Is there a gap in a qubit chain with the moves 0011 ↔ 0110, 0101 ↔ 1010 ↔ 1100 and 1011 ↔ 1110?

Each site of an infinite chain has the states |0⟩, |1⟩, and H = Σhᵢ, where hᵢ acts on 4 consecutive sites as P₁ + P₂ + P₃ + P₄, with orthogonal projectors on
P₁: |0011⟩ − 2|0110⟩
P₂: |0101⟩ − 3|1010⟩ + 2|1100⟩
P₃: 2|1011⟩ − |1110⟩
P₄: the span of |0100⟩, |1000⟩, |1111⟩
Bound Δ, the infimum of the positive spectrum over all finite defects and domain walls between zero-energy states.

All bounds are rounded outwards (lower ones down, upper ones up). The percentage width comes from the printed bounds, as does the percentage after “at least”, which is rounded down.

The moves conserve the count N(1). Up to period 3, the repeating pattern on which no term acts is 0.

Upper bounds. H maps a finite defect in such patterns only to other shapes and positions of it, and any positive level among these is at least Δ (z is the Bloch phase per step, tried at ±1). A search of hundreds of defects for low levels gave these examples:
- …000 1 000… cannot move. On it H = 2.
- …000 11 000… and …000 101 000… form a closed class, which travels in steps of 1. On it 70H = [[160−28z−28z⁻¹,10−30z], [10−30z⁻¹,190−15z−15z⁻¹]]. At z = 1 the lowest level is (66 − 2√74)/35 ≤ 1.395.
- …000 111 000… reaches more than 1000 shapes. Keeping 3, 10, 40, 200, 1000 of them, always adding the narrowest neighbour (widths up to 4, 6, 14, 54, 254), and minimizing ⟨H²⟩/⟨H⟩, which ignores zero modes, gives Δ ≤ 1.32, 1.29, 1.29, 1.29, 1.29, the last at z = 1.

On 5 sites, h₁+h₂ splits the strings on which it acts into connected classes. Those with the lowest nonzero levels are:
00011 00101 00110 01010 01100 10100 11000: [[14,0,−28,0,0,0,0], [0,5,0,−15,10,0,0], [−28,0,70,0,−28,0,0], [0,−15,0,50,−30,−15,10], [0,10,−28,−30,76,0,0], [0,0,0,−15,0,115,−30], [0,0,0,10,0,−30,90]]/70, characteristic polynomial x(x − 1)²(4900x⁴ − 19600x³ + 22721x² − 6242x + 25), eigenvalues 0, 0.00407, 0.391, 1 (×2), 1.61, …
01011 01110 10011 10101 10110 11001 11010 11100: [[61,−28,0,−15,0,10,0,0], [−28,14,0,0,0,0,0,0], [0,0,14,0,−28,0,0,0], [−15,0,0,50,0,−30,−15,10], [0,0,−28,0,112,0,0,−28], [10,0,0,−30,0,20,0,0], [0,0,0,−15,0,0,45,−30], [0,0,0,10,−28,0,−30,34]]/70, eigenvalues 0 (×3), 0.162, 0.686, 1, 1.31, …

On 7 sites, h₁+h₂+h₃+h₄ has these classes:
the 11 strings connected to 0000011: eigenvalues 0.00233, 0.00746, 0.438, 1.00, …
0000100 (and 6 more with this spectrum): 1
the 34 strings connected to 0000111: eigenvalues 0.00628, 0.0291, 0.289, 0.410, …
0001000 (and 8 more with this spectrum): 2
the 35 strings connected to 0001111: eigenvalues 0.0193, 0.0343, 0.159, 0.251, …
0011111 0110111 0111101: [[11,−2,0], [−2,8,−2], [0,−2,6]]/5, characteristic polynomial 25x³ − 125x² + 194x − 92, eigenvalues 0.915, 1.66, 2.43
the 18 strings connected to 0101111: eigenvalues 0.155, 0.257, 0.423, 0.731, …
0111111: 3
1011111 1110111 1111101: [[14,−2,0], [−2,5,−2], [0,−2,11]]/5, characteristic polynomial 25x³ − 150x² + 271x − 134, eigenvalues 0.805, 2.30, 2.90
1101111 1111011 1111110: [[9,−2,0], [−2,10,−2], [0,−2,16]]/5, characteristic polynomial 25x³ − 175x² + 386x − 268, eigenvalues 1.45, 2.22, 3.33
1111111: 4

Lower bounds. Let εₘ be the least nonzero level of m consecutive terms with open ends. Terms more than 3 apart commute, so their products are ≥ 0, and ‖h‖ ≤ 1. Squaring the block and adding its translates, as Knabe did, then gives Δ ≥ (mεₘ − 3²)/(m − 3), which no length below makes positive. More flexibly, a semidefinite program makes Σᵢⱼhᵢhⱼ/(m − |i − j|) − γΣhᵢ/m + Y⊗1 − 1⊗Y ≥ 0 on the block, where Y acts on the excited states of m − 1 terms, within each class of strings that they connect. Over all translates Y cancels and only distant products are missing, so H² ≥ γH and Δ ≥ γ.
m | largest matrix | εₘ ≥ | in the class of | unknowns in Y | γ | seconds
4 | 35 | 0.00233 | 0000011 | 348 | 0.0214 | 0.2
5 | 70 | 0.00233 | 00000011 | 1498 | 0.505 | 1
6 | 126 | 0.00233 | 000000011 | 5903 | 0.828 | 28
7 | 252 | 0.00233 | 0000000011 | – | not run | 0.1

What mattered at m = 5. Each version of that inequality is limited by a worst block state (uncertified), whose products at distance 0, 1, … add up to about the best γ, in units of its energy. With Y = 0 it has 20, 16, 17, 43, 4% of its energy on successive terms, whereas Y forces equal shares.
version | % of its energy in the leading parts of h | products by distance | γ
Y = 0 | P₁: 37, P₂: 29, P₄: 18, P₃: 16 | 1.000, −0.330, −0.551, −0.849, 0.005 | none
no products beyond distance 3 | P₃: 38, P₁: 26, P₄: 23, P₂: 13 | 1.000, −0.136, −0.426, −0.260 | 0.178
full | P₃: 35, P₁: 29, P₂: 18, P₄: 18 | 1.000, −0.125, −0.348, −0.260, 0.239 | 0.505

So 0.828 ≤ Δ ≤ 1.29, a width of 36% of the upper bound. The level ε₇ ≤ 0.00234, with ≈0, ≈0, <1, 2, 19, 27, 52% of its energy on successive terms, lies at least 99% below Δ: the ends put it inside the bulk gap.